Bazley against Temple for (K⁻, K⁻, ¹⁶O)

With rounded mass ratios and Coulomb forces alone, (K⁻, K⁻, ¹⁶O) has masses 1, 1 and 30 and charges −1, −1 and 8. In the 3D continuum (ħ = 1),
H = p₁²/2 + p₂²/2 + p₃²/60 + 1/r₁₂ − 8/r₁₃ − 8/r₂₃.
E is the bottom of the spectrum at zero total momentum, with no exchange symmetry imposed.

Final and intermediate bounds are rounded outwards (lower ones down, upper ones up). Gaps come from the printed bounds.

1. Bazley's projection. Dropping p₃²/60 leaves the masses 1 and 1 around a fixed centre. Without 1/r₁₂ the ground state is exp(−8r₁₃ − 8r₂₃), at −32 − 32 = −64, and the next level is 24 higher. That alone gives E ≥ −64. The bare ground state has ⟨r₁₂⟩ = 35/(16·8) = 35/128, so by Cauchy–Schwarz 1/r₁₂ is at least 1/(35/128) times its projector. That lifts this one state and leaves the next level where it is.
E ≥ −64 + min(1/(35/128), 24) = −2112/35 ≥ −60.343. It also shows that H's second level is at least −40.

2. Unscreened exponents. For ψ = exp(−7.74r₁₃ − 7.74r₂₃),
Hψ/ψ = −61.90452 − 0.002/r₁₃ − 0.002/r₂₃ + 1/r₁₂ − 1.99692·cos θ, with θ the angle at 3.
1/r₁₃ has mean and standard deviation 7.74, and 1/r₂₃ has 7.74; cos θ has mean 0 and variance 1/3. These are independent.
⟨1/r₁₂⟩ = 5·7.74/8 = 4.8375
⟨1/r₁₂²⟩ = 2·7.74²/3 = 39.9384, so Var(1/r₁₂) ≈ 16.537
⟨1/(r₁₂r₁₃)⟩ = ⟨1/(r₁₂r₂₃)⟩ = 3·7.74²/4 = 44.9307, so each covariance is about 7.4885
⟨cos θ/r₁₂⟩ = 7.74/8 = 0.9675
H's mean is −61.90452 − 0.002·7.74 − 0.002·7.74 + 4.8375, between −57.098 and −57.097, so E ≤ −57.097. Its variance, about (0.002·7.74)² + (0.002·7.74)² + 1.99692²/3 + 16.537 − 0.004·7.4885 − 0.004·7.4885 − 3.99384·0.9675, is at most 13.95.
Temple's inequality, mean − variance/(second level − mean), gives E ≥ −57.098 − 13.95/(57.097 − 40) ≥ −57.914.

3. Screened exponents. For ψ = exp(−7.4r₁₃ − 7.4r₂₃),
Hψ/ψ = −42439/750 − 53/(150r₁₃) − 53/(150r₂₃) + 1/r₁₂ − (1369/750)·cos θ.
1/r₁₃ has mean and standard deviation 7.4, and 1/r₂₃ has 7.4.
⟨1/r₁₂⟩ = 5·7.4/8 = 4.625
⟨1/r₁₂²⟩ = 2·7.4²/3 ≈ 36.5067, so Var(1/r₁₂) ≈ 15.116
⟨1/(r₁₂r₁₃)⟩ = ⟨1/(r₁₂r₂₃)⟩ = 3·7.4²/4 = 41.07, so each covariance is about 6.845
⟨cos θ/r₁₂⟩ = 7.4/8 = 0.925
H's mean is −42439/750 − (53/150)·7.4 − (53/150)·7.4 + 4.625, between −57.190 and −57.189, so E ≤ −57.189. Its variance, about ((53/150)·7.4)² + ((53/150)·7.4)² + (1369/750)²/3 + 15.116 − (53/75)·6.845 − (53/75)·6.845 − (1369/375)·0.925, is at most 16.85.
Temple's inequality gives E ≥ −57.190 − 16.85/(57.189 − 40) ≥ −58.171.

4. Retuned exponents, aimed at Temple's bound. For ψ = exp(−7.6r₁₃ − 7.6r₂₃),
Hψ/ψ = −22382/375 − 11/(75r₁₃) − 11/(75r₂₃) + 1/r₁₂ − (722/375)·cos θ.
1/r₁₃ has mean and standard deviation 7.6, and 1/r₂₃ has 7.6.
⟨1/r₁₂⟩ = 5·7.6/8 = 4.75
⟨1/r₁₂²⟩ = 2·7.6²/3 ≈ 38.5067, so Var(1/r₁₂) ≈ 15.944
⟨1/(r₁₂r₁₃)⟩ = ⟨1/(r₁₂r₂₃)⟩ = 3·7.6²/4 = 43.32, so each covariance is about 7.22
⟨cos θ/r₁₂⟩ = 7.6/8 = 0.95
H's mean is −22382/375 − (11/75)·7.6 − (11/75)·7.6 + 4.75, between −57.165 and −57.164, so E ≤ −57.164. Its variance, about ((11/75)·7.6)² + ((11/75)·7.6)² + (722/375)²/3 + 15.944 − (22/75)·7.22 − (22/75)·7.22 − (1444/375)·0.95, is at most 11.78.
Temple's inequality gives E ≥ −57.165 − 11.78/(57.164 − 40) ≥ −57.852.

Result: −57.852 ≤ E ≤ −57.189. Relative to the trial state's total binding, 57.189, the gaps are 11.9% (no repulsion), 5.5% (Bazley), 1.3% (Temple, unscreened exponents), 1.7% (Temple, screened exponents) and 1.2% (Temple, retuned exponents). A large basis gives −57.230 (uncertified), 0.622 above the lower bound and 0.041 below the upper. By Eckart's inequality, the ground state's weight in exp(−7.4r₁₃ − 7.4r₂₃) is at least (57.189 − 40)/(57.852 − 40) ≥ 0.962.

Second case. With rounded mass ratios and Coulomb forces alone, (p̄, p̄, ¹⁶O) has masses 1, 1 and 16 and charges −1, −1 and 8. In the 3D continuum (ħ = 1),
H = p₁²/2 + p₂²/2 + p₃²/32 + 1/r₁₂ − 8/r₁₃ − 8/r₂₃.

1. Bazley's projection. Dropping p₃²/32 leaves the masses 1 and 1 around a fixed centre. Without 1/r₁₂ the ground state is exp(−8r₁₃ − 8r₂₃), at −32 − 32 = −64, and the next level is 24 higher. That alone gives E ≥ −64. The bare ground state has ⟨r₁₂⟩ = 35/(16·8) = 35/128, so by Cauchy–Schwarz 1/r₁₂ is at least 1/(35/128) times its projector.
E ≥ −64 + min(1/(35/128), 24) = −2112/35 ≥ −60.343. It also shows that H's second level is at least −40.

2. Unscreened exponents. For ψ = exp(−7.53r₁₃ − 7.53r₂₃),
Hψ/ψ = −60.24470625 + 0.000625/r₁₃ + 0.000625/r₂₃ + 1/r₁₂ − 3.54380625·cos θ, with θ the angle at 3.
1/r₁₃ has mean and standard deviation 7.53, and 1/r₂₃ has 7.53; cos θ has mean 0 and variance 1/3. These are independent.
⟨1/r₁₂⟩ = 5·7.53/8 = 4.70625
⟨1/r₁₂²⟩ = 2·7.53²/3 = 37.8006, so Var(1/r₁₂) ≈ 15.652
⟨1/(r₁₂r₁₃)⟩ = ⟨1/(r₁₂r₂₃)⟩ = 3·7.53²/4 ≈ 42.5257, so each covariance is about 7.0876
⟨cos θ/r₁₂⟩ = 7.53/8 = 0.94125
H's mean is −60.24470625 + 0.000625·7.53 + 0.000625·7.53 + 4.70625, between −55.530 and −55.529, so E ≤ −55.529. Its variance, about (0.000625·7.53)² + (0.000625·7.53)² + 3.54380625²/3 + 15.652 + 0.00125·7.0876 + 0.00125·7.0876 − 7.0876125·0.94125, is at most 13.19.
Temple's inequality, mean − variance/(second level − mean), gives E ≥ −55.530 − 13.19/(55.529 − 40) ≥ −56.380.

3. Screened exponents. For ψ = exp(−7.2r₁₃ − 7.2r₂₃),
Hψ/ψ = −55.08 − 0.35/r₁₃ − 0.35/r₂₃ + 1/r₁₂ − 3.24·cos θ.
1/r₁₃ has mean and standard deviation 7.2, and 1/r₂₃ has 7.2.
⟨1/r₁₂⟩ = 5·7.2/8 = 4.5
⟨1/r₁₂²⟩ = 2·7.2²/3 = 34.56, so Var(1/r₁₂) ≈ 14.31
⟨1/(r₁₂r₁₃)⟩ = ⟨1/(r₁₂r₂₃)⟩ = 3·7.2²/4 = 38.88, so each covariance is about 6.48
⟨cos θ/r₁₂⟩ = 7.2/8 = 0.9
H's mean is −55.08 − 0.35·7.2 − 0.35·7.2 + 4.5, or −55.62, so E ≤ −55.62. Its variance, about (0.35·7.2)² + (0.35·7.2)² + 3.24²/3 + 14.31 − 0.7·6.48 − 0.7·6.48 − 6.48·0.9, is at most 15.61.
Temple's inequality gives E ≥ −55.62 − 15.61/(55.62 − 40) ≥ −56.620.

4. Retuned exponents, aimed at Temple's bound. For ψ = exp(−7.4r₁₃ − 7.4r₂₃),
Hψ/ψ = −58.1825 − 0.1375/r₁₃ − 0.1375/r₂₃ + 1/r₁₂ − 3.4225·cos θ.
1/r₁₃ has mean and standard deviation 7.4, and 1/r₂₃ has 7.4.
⟨1/r₁₂⟩ = 5·7.4/8 = 4.625
⟨1/r₁₂²⟩ = 2·7.4²/3 ≈ 36.5067, so Var(1/r₁₂) ≈ 15.116
⟨1/(r₁₂r₁₃)⟩ = ⟨1/(r₁₂r₂₃)⟩ = 3·7.4²/4 = 41.07, so each covariance is about 6.845
⟨cos θ/r₁₂⟩ = 7.4/8 = 0.925
H's mean is −58.1825 − 0.1375·7.4 − 0.1375·7.4 + 4.625, between −55.593 and −55.592, so E ≤ −55.592. Its variance, about (0.1375·7.4)² + (0.1375·7.4)² + 3.4225²/3 + 15.116 − 0.275·6.845 − 0.275·6.845 − 6.845·0.925, is at most 11.00.
Temple's inequality gives E ≥ −55.593 − 11.00/(55.592 − 40) ≥ −56.299.

Result: −56.299 ≤ E ≤ −55.62. Relative to the trial state's total binding, 55.62, the gaps are 15.1% (no repulsion), 8.5% (Bazley), 1.4% (Temple, unscreened exponents), 1.8% (Temple, screened exponents) and 1.2% (Temple, retuned exponents). A large basis gives −55.661 (uncertified). By Eckart's inequality, the ground state's weight in exp(−7.2r₁₃ − 7.2r₂₃) is at least (55.62 − 40)/(56.299 − 40) ≥ 0.958.